14 free fermions in a polyomino of 13 squares

· · · A B ·
· C D E F G
H I J · K ·
· L M · · ·

A to M are unit squares. Spinless fermions fill the lowest 14 levels λₙ of the continuum −∇² in their union, which has hard walls. Bound each level and the total energy. Which level is sin πx sin πy?

Bounds are rounded outwards (lower ones down, upper ones up). Gaps and percentages come from the printed bounds.

With area 13, the Li–Yau bound on the sum is 2π×14²/13 ≥ 94.73. Cutting the region into rectangles, and freeing each side that isn't entirely wall, lowers every level. A rectangle's levels are π² times the sum of (half-waves/length)² along x and y:

piece | size | hard on | levels/π²
AE | 1×2 | bottom, top | 0 + (1/2)² = 1/4; 0 + 1 = 1; 1 + (1/2)² = 5/4; too high: 1 + 1 = 2
BF | 1×2 | top | 0 + (1/4)² = 1/16; 0 + (3/4)² = 9/16; 1 + (1/4)² = 17/16; too high: 0 + (5/4)² = 25/16
CDIJLM | 2×3 | bottom, top | 0 + (1/3)² = 1/9; (1/2)² + (1/3)² = 13/36; 0 + (2/3)² = 4/9; (1/2)² + (2/3)² = 25/36; 0 + 1 = 1; 1 + (1/3)² = 10/9; (1/2)² + 1 = 5/4; too high: 1 + (2/3)² = 13/9
G | 1×1 | right, bottom, top | (1/2)² + 1 = 5/4; too high: (3/2)² + 1 = 13/4
H | 1×1 | left, bottom, top | (1/2)² + 1 = 5/4; too high: (3/2)² + 1 = 13/4
K | 1×1 | left, right, bottom | 1 + (1/2)² = 5/4; too high: 1 + (3/2)² = 13/4

Hard partitions raise every level:

piece | size | levels/π²
ABEF | 2×2 | (1/2)² + (1/2)² = 1/2; (1/2)² + 1 = 5/4; 1 + (1/2)² = 5/4; 1 + 1 = 2; too high: (1/2)² + (3/2)² = 5/2
CDIJLM | 2×3 | (1/2)² + (1/3)² = 13/36; (1/2)² + (2/3)² = 25/36; 1 + (1/3)² = 10/9; (1/2)² + 1 = 5/4; 1 + (2/3)² = 13/9; 1 + 1 = 2; (1/2)² + (4/3)² = 73/36; too high: (3/2)² + (1/3)² = 85/36
G, H, K | 1×1 | 1 + 1 = 2; too high: 1 + 2² = 5

Crouzeix–Raviart levels μₙ on triangles of diameter at most h give 1/λₙ ≤ 1/μₙ + (0.1893h)² (Liu). This proves λ₁₆ ≥ 21.7, which lets the Lehmann–Goerisch method turn 15 piecewise polynomial Ritz functions into lower bounds. Level by level, there are four lower bounds and two upper ones:

n | ≥ cut | ≥ enclosing 6×4 box | ≥ Liu | ≥ Lehmann | ≤ Ritz | ≤ partitioned
1 | 0.61 | 0.89 | 3.17 | 3.2024 | 3.2025 | 3.57
2 | 1.09 | 1.71 | 4.10 | 4.1683 | 4.1684 | 4.94
3 | 2.46 | 2.74 | 6.48 | 6.5487 | 6.5488 | 6.86
4 | 3.56 | 3.08 | 8.26 | 8.4228 | 8.4230 | 10.97
5 | 4.38 | 3.56 | 8.81 | 8.9640 | 8.9641 | 12.34
6 | 5.55 | 4.93 | 10.43 | 10.5962 | 10.5963 | 12.34
7 | 6.85 | 5.00 | 12.03 | 12.1667 | 12.1669 | 12.34
8 | 9.86 | 5.82 | 12.92 | 13.1572 | 13.1574 | 14.26
9 | 9.86 | 6.64 | 14.34 | 14.5782 | 14.5784 | 19.74
10 | 10.48 | 6.85 | 14.46 | 14.7027 | 14.7029 | 19.74
11 | 10.96 | 7.47 | 14.66 | 14.9019 | 14.9021 | 19.74
12 | 12.33 | 8.01 | 17.19 | 17.5030 | 17.5033 | 19.74
13 | 12.33 | 9.32 | 19.35 | 19.7391 | 19.7393 | 19.74
14 | 12.33 | 9.93 | 19.52 | 19.8534 | 19.8569 | 20.02

Below, bracketing sums the cut and partitioned columns, and the finer Liu row and the last row sum theirs. The other rows are separate runs. Rows with a polynomial degree use Lehmann–Goerisch and Ritz, on meshes that are plain or graded towards the re-entrant corners. Liu's totals are compared with the last upper bound.

method | size | total ≥ | total ≤ | gap/upper | time
bracketing | 6 and 5 pieces | 102 | 197 | 48% | –
Liu, h = 0.50 | 290 edges | 136.9 | – | 19% | 40 ms
Liu, h = 0.13 | 4904 edges | 165.7 | – | 1.7% | 0.6 s
degree 2 | 83 functions | no bound, as Ritz value 15 is 24.91 | 182.8 | – | 6 ms
degree 3 | 202 functions | 160.5 | 169.6 | 5.4% | 20 ms
degree 3, graded | 916 functions | 166.6 | 168.9 | 1.4% | 70 ms
degree 5, graded | 4656 functions | 168.5046 | 168.5103 | 0.0034% | 0.4 s

The function sin πx sin πy vanishes on every grid line, so 2π² = 19.739… is an exact level. Only the enclosure of λ₁₃ contains it, so it is that level, and simple. It has 13 nodal domains, which is all that Courant's theorem allows.